Diffusion coefficient of a generalized exclusion process with up to 2 particles a site

Each site of an infinite chain holds 0 to 2 particles. Strings of adjacent sites change at these rates:
10 ⇌ 01: 1 both ways
11 ⇌ 02: 4 forward, 2 back
20 ⇌ 11: 2 forward, 4 back
21 ⇌ 12: 3 both ways
In equilibrium the sites are independent, and 0, 1, 2 have probabilities 1/4, 1/4, 1/2. Particles are conserved, so there is no gap: if nothing else is conserved, hydrodynamics predicts that a wave of small wave number k relaxes at the rate Dk². Bound the Green–Kubo coefficient D.

Bounds are rounded outwards (lower ones down, upper ones up). Percentages come from the printed bounds, and the one after “at least” is rounded down.

The density is 5/4, and the particle number's variance per site is χ = 11/16. By the Varadhan–Spohn formula, Dχ is the infimum of ΣPc(d + δG)². The sum is over the forward moves, of probability P, rate c and particle displacement d, and δG is the change in any weighted count G of local patterns. G = 0 gives Dχ ≤ (1/16) + (1/16)(4) + (1/8)(2) + (1/8)(3) = 15/16, so D ≤ 15/11.

Upper bounds. Let N count a pattern, with * for any site. Scaling one count optimally removes b²/A, where b = ΣPc·d·δG and A = ΣPc·δG². For G = N(12) − N(21), the flux Pc splits by (d, δG) as (1, −1): 3/16, (1, 0): 61/128, (1, 1): 15/64, (1, 2): 5/128. The distinct gains from a pattern of up to 3 sites that contains no 0, alone or less its mirror image:
G | b | A | D ≤
N(12) | 1/16 | 15/32 | 1.352
N(112) | 1/64 | 213/512 | 1.363
N(122) | 1/32 | 35/128 | 1.359
N(12) − N(21) | 1/8 | 37/64 | 1.325
N(112) − N(211) | 1/32 | 301/1024 | 1.359
N(122) − N(221) | 1/16 | 93/256 | 1.348
Together, N(12) − N(21), N(122) − N(221) and N(112) − N(211) have A = [[592,200,212], [200,372,122], [212,122,301]]/1024 and b = (1/8, 1/16, 1/32). The weights −A⁻¹b = (−0.217, −0.0814, 0.0797) remove b·A⁻¹b, and give D ≤ 1.321.

Lower bounds. Take other reversible rates a, of either sign, on the same moves, such that forward minus backward rates in a window equal h(window less its last site) − h(window less its first). Then ΣPa·δG = 0 for every G, and Cauchy–Schwarz gives Dχ ≥ (ΣPad)²/Σ(Pa²/c).
With each rule padded to 2 sites, take a = 1 for 10→01, 14 for 11→02, 7 for 20→11, 6 for 21→12. Then h = [1] + 7[2], where brackets test a pattern. So Dχ ≥ (41/16)²/(123/16), and D ≥ 41/33.
With each rule padded to 4 sites, take a = 2 for 0100→0010, 4 for 0101→0011, 2 for 0102→0012, 4 for 1100→1010, 6 for 1101→1011, 4 for 1102→1012, 2 for 2100→2010, 4 for 2101→2011, 2 for 2102→2012, 18 for 0110→0020, 18 for 0111→0021, 22 for 0112→0022, 18 for 1110→1020, 18 for 1111→1021, 22 for 1112→1022, 16 for 2110→2020, 16 for 2111→2021, 20 for 2112→2022, 9 for 0200→0110, 9 for 0201→0111, 8 for 0202→0112, 9 for 1200→1110, 9 for 1201→1111, 8 for 1202→1112, 11 for 2200→2110, 11 for 2201→2111, 10 for 2202→2112, 7 for 0210→0120, 11 for 0211→0121, 9 for 0212→0122, 11 for 1210→1120, 15 for 1211→1121, 13 for 1212→1122, 9 for 2210→2120, 13 for 2211→2121, 11 for 2212→2122. Then h = 2[*1*] + 2[*11] + 9[*2*] + 2[*22] − 2[1*1] + 2[11*] − 6[112] + 6[121] + [2*2] − 6[211] − 3[212] + 2[22*] − 3[222]. So Dχ ≥ (63/16)²/(1661/96), and D ≥ 1.303.

Optimizing over all patterns, or all such rates, within a window:
sites | independent choices of a | D ≥ | D ≤ | seconds
2 | 2 | 1.242 | 1.3244 | <0.01
3 | 2 | 1.242 | 1.3201 | 0.01
4 | 8 | 1.304 | 1.3192 | 0.06
5 | 16 | 1.307 | 1.3190 | 0.8
6 | 54 | 1.3156 | – | 0.4

So 1.3156 ≤ D ≤ 1.3190, a width of 0.26% of the upper bound. The uncorrelated estimate G = 0 is too high by at least 3.3%. With the same rates at other densities (a on 5 sites, G on 4):
density | bound from G = 0 | D ≥ | D ≤
13/92 | 1.026 | 1.015 | 1.016
1/2 | 1.115 | 1.078 | 1.083
39/22 | 1.838 | 1.810 | 1.816
333/172 | 2.379 | 2.372 | 2.374